Sharing the kinetic energy among the terms of the potential 10r + 2r^(3/2) + r³

In the continuum in three dimensions, H = −∇² + V(r) (ħ = 1, mass ½), with V(r) = 10r + 2r^(3/2) + r³. Bound the lowest level E for ℓ = 0, ℓ = 4 and ℓ = 6 by splitting H into three one-term problems. Errors, in brackets, are relative to the kinetic energy.

Bounds are rounded outwards (lower ones down, upper ones up), and the scaled levels ε are rounded down. Errors come from the printed numbers.

Give each term a share x of T = −∇². The lowest level of a sum is at least the sum of the lowest levels, which by scaling are 10^(2/3) x^(1/3) ε for 10r, 2^(4/7) x^(3/7) ε for 2r^(3/2) and x^(3/5) ε for r³. Each ε is the level for coefficients of unit size. It depends on λ, where the centrifugal term is (λ² − ¼)/r². Validated node counts bound ε from below. The best shares make ⟨T⟩ equal in the pieces' own ground states. Next, λ²/r² can have its own shares y, so that a piece's kinetic part is proportional to x(−d²/dr² − 1/(4r²)) + yλ²/r², and its own λ is λ√(y/x). The best y make the pieces agree on ⟨1/r²⟩ too. Moments are uncertified, as is a piece's slack, which is its energy in the true state minus its lowest level. Errors are measured from the middle of the true level's interval.

For ℓ = 0, λ = 0.5, and the true level has 12.550499 < E < 12.550500, ⟨T⟩ ≈ 4.65 and ⟨1/r²⟩ ≈ 6.53. With ε = 2.3381, 2.70809 and 3.45056, equal shares give 7.525 + 2.513 + 1.785, or E ≥ 11.82 (16%), and ⟨T⟩ ≈ 7.52, 3.23 and 3.21. Shares 0.69, 0.177 and 0.133 give 9.5899 + 1.9159 + 1.0285, or E ≥ 12.534 (0.35%), with ⟨T⟩ ≈ 4.63, 4.64 and 4.64, and ⟨1/r²⟩ ≈ 6.69, 6.41 and 5.84. With both kinds of share:
term | x | y | own λ | ε | level | ⟨1/r²⟩ | share of slack
10r | 0.67 | 0.723 | 0.51940 | 2.35987 | 9.5847 | 6.53 | 26%
2r^(3/2) | 0.18 | 0.17 | 0.48591 | 2.68547 | 1.9137 | 6.54 | 1%
r³ | 0.15 | 0.107 | 0.42230 | 3.24882 | 1.0408 | 6.53 | 73%
This sums to E ≥ 12.539 (0.25%), so y removes 30% of the error. The radial function exp(−½(r/b)²) has ⟨H⟩ ≈ 1.5/b² + 11.2838b + 2.55691b^(3/2) + 2.25676b³. At b = 0.568 that is 4.6494 + 6.4092 + 1.0946 + 0.4136, so E ≤ 12.567 (0.35%). The radial function exp(−½(r/b)^1.8) has ⟨H⟩ ≈ 1.2412153/b² + 12.355282b + 2.945106b^(3/2) + 3.07746b³. At b = 0.517 that is 4.643720 + 6.387681 + 1.094805 + 0.425269, so E ≤ 12.55148 (0.021%).

For ℓ = 4, λ = 4.5, and the true level has 35.244256 < E < 35.244257, ⟨T⟩ ≈ 14.5 and ⟨1/r²⟩ ≈ 0.588. With ε = 5.79442, 8.45069 and 15.5358, equal shares give 18.648 + 7.842 + 8.036, or E ≥ 34.52 (5.0%), and ⟨T⟩ ≈ 18.6, 10.1 and 14.5. Shares 0.489, 0.177 and 0.334 give 21.1891 + 5.9788 + 8.0460, or E ≥ 35.213 (0.22%), with ⟨T⟩ ≈ 14.4, 14.5 and 14.5, and ⟨1/r²⟩ ≈ 0.598, 0.592 and 0.573. With both kinds of share:
term | x | y | own λ | ε | level | ⟨1/r²⟩
10r | 0.41 | 0.504 | 4.9893 | 6.14116 | 21.17605 | 0.589
2r^(3/2) | 0.17 | 0.179 | 4.6176 | 8.60705 | 5.98500 | 0.588
r³ | 0.42 | 0.317 | 3.9095 | 13.5939 | 8.07781 | 0.588
This sums to E ≥ 35.2388 (0.038%), so y removes 83% of the error. The radial function r⁴ exp(−½(r/b)^1.9) has ⟨H⟩ ≈ 4.7437926/b² + 24.664013b + 7.888386b^(3/2) + 17.23729b³. At b = 0.572 that is 14.498853 + 14.107815 + 3.412575 + 3.225946, so E ≤ 35.24519 (0.0064%).

For ℓ = 6, λ = 6.5, and the true level has 45.714592 < E < 45.714593, ⟨T⟩ ≈ 19.4 and ⟨1/r²⟩ ≈ 0.399. With ε = 7.1559, 11.0528 and 22.4001, equal shares give 23.030 + 10.257 + 11.587, or E ≥ 44.87 (4.4%), and ⟨T⟩ ≈ 23.0, 13.2 and 20.9. Shares 0.431, 0.17 and 0.399 give 25.0894 + 7.6857 + 12.9072, or E ≥ 45.682 (0.17%), with ⟨T⟩ ≈ 19.4, 19.4 and 19.4, and ⟨1/r²⟩ ≈ 0.405, 0.401 and 0.392. With both kinds of share:
term | x | y | own λ | ε | level | ⟨1/r²⟩
10r | 0.35 | 0.444 | 7.3210 | 7.67796 | 25.11512 | 0.399
2r^(3/2) | 0.16 | 0.171 | 6.7197 | 11.3321 | 7.67779 | 0.400
r³ | 0.49 | 0.385 | 5.7616 | 19.8181 | 12.91754 | 0.400
This sums to E ≥ 45.7104 (0.022%), so y removes 87% of the error. The radial function r⁶ exp(−½(r/b)²) has ⟨H⟩ ≈ 7.5/b² + 26.9338058b + 8.952832b^(3/2) + 21.547045b³. At b = 0.621 that is 19.448140 + 16.725893 + 4.381248 + 5.160152, so E ≤ 45.71544 (0.0044%).